Ground-state bootstrap of a soft mode with three components

On the whole of ℝ³, with ħ = 1, H = ½(p_x² + p_y² + p_z²) + V and
  V = −(x² + y² + z²) + 0.5(x² + y² + z²)² − 0.5(x²y² + x²z² + y²z²) + 0.25(xy + yz + xz) + 0.5xyz.
Bound the ground energy E₀ on both sides.

Bounds, including derived ones, are rounded outwards (lower ones down, upper ones up). Widths and growth factors come from the printed numbers, and keep two significant digits.

Expanded, V = 0.5x⁴ + 0.5x²y² + 0.5x²z² + 0.5y⁴ + 0.5y²z² + 0.5z⁴ + 0.5xyz − x² + 0.25xy + 0.25xz − y² + 0.25yz − z². The ground state is invariant under (y, z) → (z, y) and (x, y) → (y, x). The partial derivatives of V are
  V_x = 2x³ + xy² + xz² + 0.5yz − 2x + 0.25y + 0.25z
  V_y = x²y + 2y³ + yz² + 0.5xz + 0.25x − 2y + 0.25z
  V_z = x²z + y²z + 2z³ + 0.5xy + 0.25x + 0.25y − 2z
Stationarity, ⟨[H, O]⟩ = 0, gives
  O = xp_x: ⟨p_x²⟩ = 2⟨x⁴⟩ + ⟨x²y²⟩ + ⟨x²z²⟩ + 0.5⟨xyz⟩ − 2⟨x²⟩ + 0.25⟨xy⟩ + 0.25⟨xz⟩
  O = p_x: 2⟨x³⟩ + ⟨xy²⟩ + ⟨xz²⟩ + 0.5⟨yz⟩ − 2⟨x⟩ + 0.25⟨y⟩ + 0.25⟨z⟩ = 0
So E₀ = ⟨ε⟩, with ε = 1.5x⁴ + 1.5x²y² + 1.5x²z² + 1.5y⁴ + 1.5y²z² + 1.5z⁴ + 1.25xyz − 2x² + 0.5xy + 0.5xz − 2y² + 0.5yz − 2z².

Every state has ⟨O†O⟩ ≥ 0, and the ground state also has ⟨O†[H, O]⟩ ≥ 0, as O cannot lower its energy. For O = ∂_x + W, with a polynomial W, these are ⟨P⟩ ≥ 0 and ⟨N⟩ ≥ 0, where
  P = xV_x + W² − W_x, N = ½V_xx − 2WV_x + 0.5|∇W|², and likewise in the other variables.

From below:
  O = ∂_x + 0.1 + 0.8x + 0.1y + 0.1z + 0.1x² + 0.1xy + 0.1xz − 0.1y² + 0.2yz − 0.1z²: P₁ = 2.01x⁴ + 0.02x³y + 0.02x³z + 0.99x²y² + 0.06x²yz + 0.99x²z² − 0.02xy³ + 0.02xy²z + 0.02xyz² − 0.02xz³ + 0.01y⁴ − 0.04y³z + 0.06y²z² − 0.04yz³ + 0.01z⁴ + 0.16x³ + 0.18x²y + 0.18x²z − 0.14xy² + 0.86xyz − 0.14xz² − 0.02y³ + 0.02y²z + 0.02yz² − 0.02z³ − 1.34x² + 0.43xy + 0.43xz − 0.01y² + 0.06yz − 0.01z² − 0.04x − 0.08y − 0.08z − 0.79
  O = ∂_y + 0.1 + 0.1x + 0.8y + 0.1z − 0.1x² + 0.1xy + 0.2xz + 0.1y² + 0.1yz − 0.1z²: P₂ = 0.01x⁴ − 0.02x³y − 0.04x³z + 0.99x²y² + 0.02x²yz + 0.06x²z² + 0.02xy³ + 0.06xy²z + 0.02xyz² − 0.04xz³ + 2.01y⁴ + 0.02y³z + 0.99y²z² − 0.02yz³ + 0.01z⁴ − 0.02x³ − 0.14x²y + 0.02x²z + 0.18xy² + 0.86xyz + 0.02xz² + 0.16y³ + 0.18y²z − 0.14yz² − 0.02z³ − 0.01x² + 0.43xy + 0.06xz − 1.34y² + 0.43yz − 0.01z² − 0.08x − 0.04y − 0.08z − 0.79
  O = ∂_z + 0.1 + 0.1x + 0.1y + 0.8z − 0.1x² + 0.2xy + 0.1xz − 0.1y² + 0.1yz + 0.1z²: P₃ = 0.01x⁴ − 0.04x³y − 0.02x³z + 0.06x²y² + 0.02x²yz + 0.99x²z² − 0.04xy³ + 0.02xy²z + 0.06xyz² + 0.02xz³ + 0.01y⁴ − 0.02y³z + 0.99y²z² + 0.02yz³ + 2.01z⁴ − 0.02x³ + 0.02x²y − 0.14x²z + 0.02xy² + 0.86xyz + 0.18xz² − 0.02y³ − 0.14y²z + 0.18yz² + 0.16z³ − 0.01x² + 0.06xy + 0.43xz − 0.01y² + 0.43yz − 1.34z² − 0.08x − 0.08y − 0.04z − 0.79
  ε − 0.5P₁ − 0.5P₂ − 0.5P₃ = 0.485x⁴ + 0.02x³y + 0.02x³z + 0.48x²y² − 0.05x²yz + 0.48x²z² + 0.02xy³ − 0.05xy²z − 0.05xyz² + 0.02xz³ + 0.485y⁴ + 0.02y³z + 0.48y²z² + 0.02yz³ + 0.485z⁴ − 0.06x³ − 0.03x²y − 0.03x²z − 0.03xy² − 0.04xyz − 0.03xz² − 0.06y³ − 0.03y²z − 0.03yz² − 0.06z³ − 1.32x² + 0.04xy + 0.04xz − 1.32y² + 0.04yz − 1.32z² + 0.1x + 0.1y + 0.1z + 1.185
This is −0.28 plus a sum of squares, whose exact Gram matrix has size 10.
Hence E₀ ≥ −0.28.

From above:
  O = ∂_x + 1.9x + 0.1y + 0.1z: N₄ = −7.6x⁴ − 0.4x³y − 0.4x³z − 3.8x²y² − 3.8x²z² − 0.2xy³ − 0.2xy²z − 0.2xyz² − 0.2xz³ − 1.9xyz − 0.1y²z − 0.1yz² + 10.6x² − 0.55xy − 0.55xz + 0.45y² − 0.1yz + 0.45z² + 0.815
  O = ∂_y + 0.1x + 1.9y + 0.1z: N₅ = −0.2x³y − 3.8x²y² − 0.2x²yz − 0.4xy³ − 0.2xyz² − 7.6y⁴ − 0.4y³z − 3.8y²z² − 0.2yz³ − 0.1x²z − 1.9xyz − 0.1xz² + 0.45x² − 0.55xy − 0.1xz + 10.6y² − 0.55yz + 0.45z² + 0.815
  O = ∂_z + 0.1x + 0.1y + 1.9z: N₆ = −0.2x³z − 0.2x²yz − 3.8x²z² − 0.2xy²z − 0.4xz³ − 0.2y³z − 3.8y²z² − 0.4yz³ − 7.6z⁴ − 0.1x²y − 0.1xy² − 1.9xyz + 0.45x² − 0.1xy − 0.55xz + 0.45y² − 0.55yz + 10.6z² + 0.815
  −ε − 0.23N₄ − 0.23N₅ − 0.23N₆ − 0.02V_x − 0.02V_y − 0.02V_z = 0.248x⁴ + 0.138x³y + 0.138x³z + 0.248x²y² + 0.092x²yz + 0.248x²z² + 0.138xy³ + 0.092xy²z + 0.092xyz² + 0.138xz³ + 0.248y⁴ + 0.138y³z + 0.248y²z² + 0.138yz³ + 0.248z⁴ − 0.04x³ + 0.003x²y + 0.003x²z + 0.003xy² + 0.061xyz + 0.003xz² − 0.04y³ + 0.003y²z + 0.003yz² − 0.04z³ − 0.645x² − 0.234xy − 0.234xz − 0.645y² − 0.234yz − 0.645z² + 0.03x + 0.03y + 0.03z − 0.56235
This is −1.3 plus a sum of squares, whose exact Gram matrix has size 10.
Hence E₀ ≤ 1.3.

Give weight 1 to x, y and z and weight 2 to each momentum. Both conditions, for all O up to a total weight, and stationarity, for products of two such O, form a semidefinite program in the moments. Its least and greatest ⟨H⟩ bound E₀, and its duals are checked exactly. The width between the bounds is relative to the zero-point energy, E₀ − min V ≈ 1.71.

constraints | free moments | lower | upper | width | seconds
⟨V⟩ with position moments only | 10 | −1.1268 | none | — | 0.02
weight 2, without ⟨O†[H, O]⟩ ≥ 0 | 9 | −0.18 | none | — | 0.02
weight 2 (13 operators) | 13 | −0.18 | 1.20 | 0.81 | 0.04
weight 3 (32 operators) | 34 | 0.559 | 0.82 | 0.15 | 0.2
weight 4 (71 operators) | 62 | 0.57970 | 0.592 | 0.0072 | 2
weight 5 (140 operators) | 118 | 0.5799967 | 0.580053 | 3.3×10⁻⁵ | 23

Trial states give E₀ ≤ 0.615 (Hartree product) and E₀ ≤ 0.5799984 (24 oscillator states a variable). The bootstrap's upper bound passes the first at weight 4.

With constraints left out at weight 4, each bound's distance from the opposite end of the best interval, [0.5799967, 0.5799984], grows by the factor in brackets:

restriction | lower | upper
momenta appear in no product | 0.543 (×120) | 1.17 (×49)
no product of two momenta | 0.5782 (×6.0) | 0.598 (×1.5)
no O above weight 2 mixes variables | 0.501 (×260) | 0.85 (×22)
⟨O†[H, O]⟩ ≥ 0 only to weight 3, stationarity kept | 0.559 (×70) | 0.82 (×20)
⟨O†O⟩ only to weight 3 | 0.563 (×57) | 0.72 (×12)

The same constraints bound other means. The further columns are uncertified.

mean of | certified at weight 4 | a loose optimum at weight 2, without ⟨O†[H, O]⟩ ≥ 0 | Hartree product state
x | [0.0086, 0.0131] | 0.015 | 0 within 10⁻⁴
x² | [0.4703, 0.4770] | 0.68 | 0.46
xy | [−0.0429, −0.0377] | −0.093 | 0 within 10⁻⁴
x⁴ | [0.5670, 0.5758] | 0.47 | 0.54
p_x² | [0.5810, 0.5882] | 0.40 | 0.58

The covariance of x and y is in [−0.0431, −0.0377], so they are anticorrelated. O = y − z + 0.09xy − 0.09xz − 0.01y² + 0.01z² − 0.04x²y + 0.04x²z + 0.02xy² − 0.02xz² has zero mean, ⟨O[H, O]⟩ ≤ 0.9717 and ⟨O²⟩ ≥ 0.9941, so E₁ − E₀ ≤ 0.978 (diagonalization gives 0.936). The variance of x is at least 0.47, so the dipole sum rule makes its polarizability at least 4 × 0.47² ≥ 0.883.